An acceptor in a spherical valence band in an exchange field

The Luttinger parameters are γ₁ = 1 and γ₂ = γ₃ = 0.4. With spin-3/2 matrices J, in effective atomic units, H = p² − 0.4(p·J)² − J_z − 1/r. Enclose E, the lowest level with F_z = L_z + J_z = 1/2 and even parity, in the 3D continuum.

Bounds are rounded outwards (lower ones down, upper ones up), and each ε up to which W ≥ 0 is proved is rounded down. Gaps and percentages come from the printed numbers.

The bands' inverse masses are 0.2 and 1.8. At p = 0 the states J_z = 3/2, 1/2, −1/2, −3/2 have energies −1.5, −0.5, 0.5 and 1.5, so the lowest edge is E₀ = −1.5. The kinetic energy is ½p·Gp for a 12×12 matrix G, whose symmetric choice has eigenvalues −0.6 (×4), 1.4 (×6) and 3 (×2). The momenta commute, so 0.8iε_abc J_c can be added to G_ab for free, which makes them 0.2 (×10) and 5 (×2).

The kinetic energy is at least 0.1p², and the sector's lowest Coulomb level has n = 1, so E ≥ −1/(2·0.2·1²) − 1.5 ≥ −4.0000. From above, the trial function e^(−λr) with nℓ, m, spin = 1s, 0, 1/2 has ⟨H⟩ = 0.5λ² − λ − 0.5, and λ = 1 gives E ≤ −1.

To prove E ≥ ε, show that H − ε has no negative eigenvalue. For a share t of the kinetic energy, write H − ε = [t(p² + λ²)/2 − 1/r] + W. The bracket is diagonal in the Sturmians, which are Coulomb functions with the common exponent λ and ⟨1/r⟩ = 1. Its entries are tλn − 1, with n = radial nodes + ℓ + 1, so only the first few are negative. W is a sum of squares ‖Xψ‖². Projecting each Xψ on a few Sturmians can only lower it, and leaves a finite matrix (Bazley–Fox).

Take t = 0.19, λ = 3.9 and ε = −2.945, so that W = ½p·(G − 0.19)p + diag(0.00005, 1.00005, 2.00005, 3.00005). Drop the last term, which is positive. Let c₁ to c₇ be ψ's coefficients on (nℓ, m, spin) = (1s, 0, 1/2), (2s, 0, 1/2), (3s, 0, 1/2), (3d, 2, −3/2), (3d, 1, −1/2), (3d, 0, 1/2), (3d, −1, 3/2). The bracket is nonnegative on all others, and on these it gives
  −0.259c₁² + 0.482c₂² + 1.223c₃² + 1.223c₄² + 1.223c₅² + 1.223c₆² + 1.223c₇².
Projected on n ≤ 2, the term in p·(G − t)p adds
  1.185(c₁ − (√3/3)c₃ + 1.140c₄ − (80√6/243)c₆ + 1.140c₇)²
  + 3.159(c₄ − 0.8554c₅ + 0.6941c₆ − 0.4878c₇)²
  + 0.04821(c₅ − 0.7279c₆ + 0.6855c₇)²
  + 0.04169(c₆ − 0.5562c₇)²
  + 0.03168(c₇)².
The sum has the diagonal 0.926, 0.482, 1.62, 5.92, 3.58, 3.58, 3.58. Eliminating c₇ down to c₁ gives the pivots 3.58, 2.22, 2.55, 3.53, 1.32, 0.482, 0.016. With no negative pivots, E ≥ −2.945.

Now every square is projected on n ≤ N + 1 and ℓ ≤ max ℓ + 1. The upper bound is Rayleigh–Ritz's on n ≤ N, with its own λ, and both are checked in interval arithmetic.
N | max ℓ | functions | λ | t | lower | upper | gap/binding | seconds, given λ
1 | 0 | 1 | 3 | 0.198 | −2.40 | −1.00 | 3.7 | 0.1
2 | 1 | 2 | 2.6 | 0.194 | −2.17 | −1.00 | 3.1 | 0.09
3 | 2 | 7 | 2.6 | 0.17 | −2.08 | −1.72 | 0.95 | 0.1
5 | 4 | 21 | 2 | 0.198 | −1.942 | −1.850 | 0.24 | 0.1
7 | 5 | 39 | 2 | 0.198 | −1.902 | −1.8680 | 0.090 | 0.1
10 | 6 | 82 | 2 | 0.19 | −1.888 | −1.8755 | 0.033 | 0.2
14 | 7 | 134 | 2 | 0.19 | −1.8816 | −1.87692 | 0.012 | 0.2
20 | 8 | 260 | 2 | 0.189 | −1.8790 | −1.87732 | 0.0045 | 0.4
28 | 10 | 468 | 2 | 0.189 | −1.87801 | −1.87739 | 0.0016 | 1
34 | 12 | 682 | 2 | 0.188 | −1.87776 | −1.87740 | 9.5e-4 | 3
The binding energy obeys 0.37740 ≤ E₀ − E ≤ 0.37776, and relative gaps use its lower end. The earlier lower bounds fall short of the best upper one by 562% (heaviest mass) and 283% (the worked projection).

Keeping only the lowest angular momenta, at N = 20 and the same λ, with t searched afresh:
max ℓ | its weight in ψ at N = 34 (uncertified) | lower | upper
0 | 0.5505 | −2.38 | −0.99
2 | 0.4243 | −1.890 | −1.826
4 | 0.0245 | −1.8793 | −1.8761
6 | 6.6e-4 | −1.8790 | −1.87729

At N = 20 and λ = 2, a small t leaves more Sturmians with tλn < 1, and a large t makes W ≥ 0 fail sooner:
t | 1/(tλ) | W ≥ 0 is proved up to ε = | lower
0.02 | 25.0 | −1.5400 | none found
0.05 | 10.0 | −1.6000 | −1.910
0.1 | 5.00 | −1.7000 | −1.8843
0.189 | 2.65 | −1.8780 | −1.8790
0.19 | 2.63 | −1.8800 | −1.88001

The best Ritz function's moments (uncertified), with the first trial's in brackets, are ⟨1/r⟩ ≈ 2.12 (1.00), ⟨r⟩ ≈ 0.894 (1.50), ⟨p²⟩ ≈ 9.40 (1.00), ⟨J_z⟩ ≈ 0.819 (0.500) and ⟨J_z²⟩ ≈ 1.10 (0.250).

Other levels, bounded the same way:
sector | level | lower | upper | level − E ≥ | ≤
F_z = 3/2, even | 1 | −2.55222 | −2.55202 | −0.67482 | −0.67426
F_z = 3/2, odd | 1 | −1.86941 | −1.86937 | 0.00799 | 0.00839
F_z = 1/2, odd | 1 | −1.66015 | −1.66014 | 0.21725 | 0.21762

Varying the coefficient of −J_z:
coefficient of −J_z | E₀ | binding at least | at most
0 | 0 | 1.29008 | 1.29028
0.5 | −0.75 | 0.78178 | 0.78214
1 | −1.5 | 0.37740 | 0.37776
2 | −3 | 0.08913 | 0.08934
4 | −6 | 0.08030 | 0.08037